Delsarte–Yudin bounds for 33 particles on the sphere S³ with the Yukawa repulsion exp(−1.5r)/r

N = 33 classical particles lie on the unit sphere in ℝ⁴, and r is the chord between two. The energy E sums exp(−1.5r)/r over all 528 pairs, and E₀ is its minimum.

Bounds are rounded outwards (lower ones down, upper ones up). Gaps come from the printed bounds, and shares of the gap are rounded so that they add up.

Write exp(−1.5r)/r as f(t), with t = x·y = 1 − r²/2. The zonal polynomials of S³ are P₁ = t, P₂ = (4t² − 1)/3, P₃ = 2t³ − t, P₄ = (16t⁴ − 12t² + 1)/5, P₅ = (16t⁵ − 16t³ + 3t)/3, P₆ = (64t⁶ − 80t⁴ + 24t² − 1)/7, P₇ = 16t⁷ − 24t⁵ + 10t³ − t, … By the addition theorem, each structure factor S_k = 1 + (2/33) Σ_pairs P_k(t) is a sum of squares. For h = Σ c_k P_k,
E = 544.5 c₀ − 16.5 h(1) + Σ_pairs (f − h) + 16.5 Σ_(k≥1) c_k S_k,
so E₀ ≥ 544.5 c₀ − 16.5 h(1) if h ≤ f and c₁, c₂, … ≥ 0.

Where should h touch f? The uniform moments are ⟨t^j⟩ = 0, 1/4, 0, 1/8, 0, 5/64, 0, … If S₁ to S_m vanished, a particle's 32 partners would have Σ t^j = 33⟨t^j⟩ − 1 = −1, 29/4, −1, 25/8, −1, 101/64, −1, … up to j = m. Rule m, the Gauss or Radau quadrature for these sums, puts w partners at each root t of a polynomial. As f's derivatives are nonnegative, its Hermite interpolant there is an h ≤ f. Each has c_k ≥ 0, and proves E₀ ≥ 16.5 Σ w f. The last column is the rule's own 1 + Σ w P_(m+1)(t), which no real configuration can make negative. All entries are calculated from the unrounded t and w.
m | polynomial | t (w) | f(t) | lower bound | S_(m+1)
1 | 32t + 1 | −1/32 (32) | 0.08077 | 42.6 | −9.6
2 | (t + 1)(124t − 25) | −1 (6.2), 0.202 (25.8) | 0.02489, 0.1189 | 53.1 | −10
3 | 112t² + 12t − 25 | −0.529 (15.25), 0.422 (16.75) | 0.04150, 0.1854 | 61.67 | −4.5
4 | (t + 1)(150t² − 26t − 25) | −1 (2.08), −0.331 (16.78), 0.504 (13.14) | 0.02489, 0.05305, 0.2254 | 64.42 | −3.8
5 | 38t³ + 12t² − 15t − 2 | −0.749 (6.67), −0.126 (14.85), 0.559 (10.48) | 0.03234, 0.07019, 0.2602 | 65.775 | −0.74
6 | (t + 1)(208t³ + 42t² − 78t − 7) | −1 (0.52), −0.680 (7.31), −0.087 (14.06), 0.566 (10.11) | 0.02489, 0.03488, 0.07423, 0.2653 | 65.898 | 2.8
At m = 7, 48t⁴ + 160t³ + 24t² − 60t − 7 has a root outside (−1, 1). Rule 6 has S₈ = 4.5, S₉ = −1.9, S₁₀ = 0.068, S₁₁ = 1.0, S₁₂ = 1.3.

For an explicit h of degree 6, round the nodes to −1, −0.7, −0.7, −0.1, −0.1, 0.55, 0.55 (doubled where h is tangent). Calculated unrounded and shown to 6 decimals, f's divided differences are
order 0: 0.024894, 0.034124, 0.034124, 0.072869, 0.072869, 0.254019, 0.254019
order 1: 0.030769, 0.037796, 0.064575, 0.106815, 0.278692, 0.683884
order 2: 0.023425, 0.044632, 0.0704, 0.264427, 0.623371
order 3: 0.023563, 0.042946, 0.155222, 0.552222
order 4: 0.021537, 0.08982, 0.3176
order 5: 0.044054, 0.182224
order 6: 0.089142
h = 0.024894 + 0.030769(t + 1) + 0.023425(t + 1)(t + 0.7) + 0.023563(t + 1)(t + 0.7)² + 0.021537(t + 1)(t + 0.7)²(t + 0.1) + 0.044054(t + 1)(t + 0.7)²(t + 0.1)² + 0.089142(t + 1)(t + 0.7)²(t + 0.1)²(t − 0.55)
= 0.084637 + 0.129604t + 0.131834t² + 0.145081t³ + 0.220762t⁴ + 0.226795t⁵ + 0.089142t⁶
= 0.152154 + 0.273018 P₁ + 0.260661 P₂ + 0.185938 P₃ + 0.103809 P₄ + 0.042524 P₅ + 0.00975 P₆.
Here f − h = (t + 1)(t + 0.7)²(t + 0.1)²(t − 0.55)² f⁽⁷⁾(ξ)/5040 ≥ 0, h(1) = 1.027854 and E₀ ≥ 65.88.

Rule 6 violates S₉ ≥ 0. Linear programs go further, with h ≤ f proved in interval arithmetic.
degree | k > 6 held at S_k ≈ 0 | nearest shells t (w) with w ≥ 0.01, uncertified | lower bound | next S_k ≤ −0.002 (k ≤ 22) | seconds
9 | 9 | −0.606 (6.24), −0.074 (13.51), 0.567 (10.03) | 65.914 | S₁₀ = −1.6 | 0.04
10 | 9, 10 | −0.404 (4.99), −0.041 (11.74), 0.569 (9.91) | 65.934 | S₁₁ = −0.56 | 0.04
11 | 9, 10, 11 | −0.32 (5.61), −0.022 (10.39), 0.57 (9.86) | 65.940 | S₁₇ = −0.24 | 0.04
17 | 9, 10, 11, 17 | −0.314 (5.61), −0.021 (10.3), 0.57 (9.86) | 65.940 | – | 0.05

The best of 1000 numerical descents has, numerically, 5 kinds of site (12 + 8 + 6 + 6 + 1), with t from −0.905 to 0.610. Its verified energy gives 65.940 ≤ E₀ ≤ 66.124. Random positions average 97.90, so the correlation energy (the amount that the upper bound saves) is 31.78. Relative to the correlation energy, the gap is 74% at degree 1, 41% at 2, 14% at 3, 5.4% at 4, 1.1% at 5, 0.71% at 6, 0.66% at 9, 0.60% at 10, 0.58% at 11 and 0.58% at 17.

Of the remaining gap of 0.184, Σ (f − h) supplies 37.6% (all shares are uncertified, and from unrounded values). Here the trial's pairs are assigned to the relaxed optimum's nearest shell in t:
r | partners, relaxed | partners, trial | share of gap
0.928 | 9.86 | 9.58 | 28.3%
1.429 | 10.3 | 10 | 9.0%
1.621 | 5.61 | 6.79 | 0.3%
1.845 | 3.78 | 1.45 | under 0.1%
1.886 | 1.85 | 3.64 | under 0.1%
1.961 | 0.61 | 0.55 | under 0.1%
The S_k supply 62.4%, with 5.5% from those that the next table leaves out. Forbidding P_k at degree 17 adds the last column to the relative gap. A 0 means zero within the solvers' tolerance.
k | c_k | relaxed S_k | trial S_k | share of gap | loss
1 | 0.276 | 0 | 4.7×10⁻⁷ | under 0.1% | 146%
2 | 0.266 | 0 | 2.6×10⁻⁵ | 0.1% | 64%
4 | 0.110 | 0 | 0.018 | 18.2% | 13%
5 | 0.0469 | 0 | 0.011 | 4.5% | 4.1%
6 | 0.0118 | 0 | 0.14 | 15.0% | 0.12%
7 | 0 | 3.3 | 3.5 | 0% | 0
8 | 0 | 2.7 | 1.8 | 0% | 0
9 | 0.00202 | 0 | 0.13 | 2.3% | 0.078%
10 | 0.00196 | 0 | 0.95 | 16.8% | 0.081%

No slack term can exceed the gap, so a ground state has every r ≥ 0.53 (by interval bounds on the last f − h; the trial's least is 0.883) and S₁ ≤ 0.184/(16.5c₁) ≤ 0.041, or |Σx| ≤ 1.2.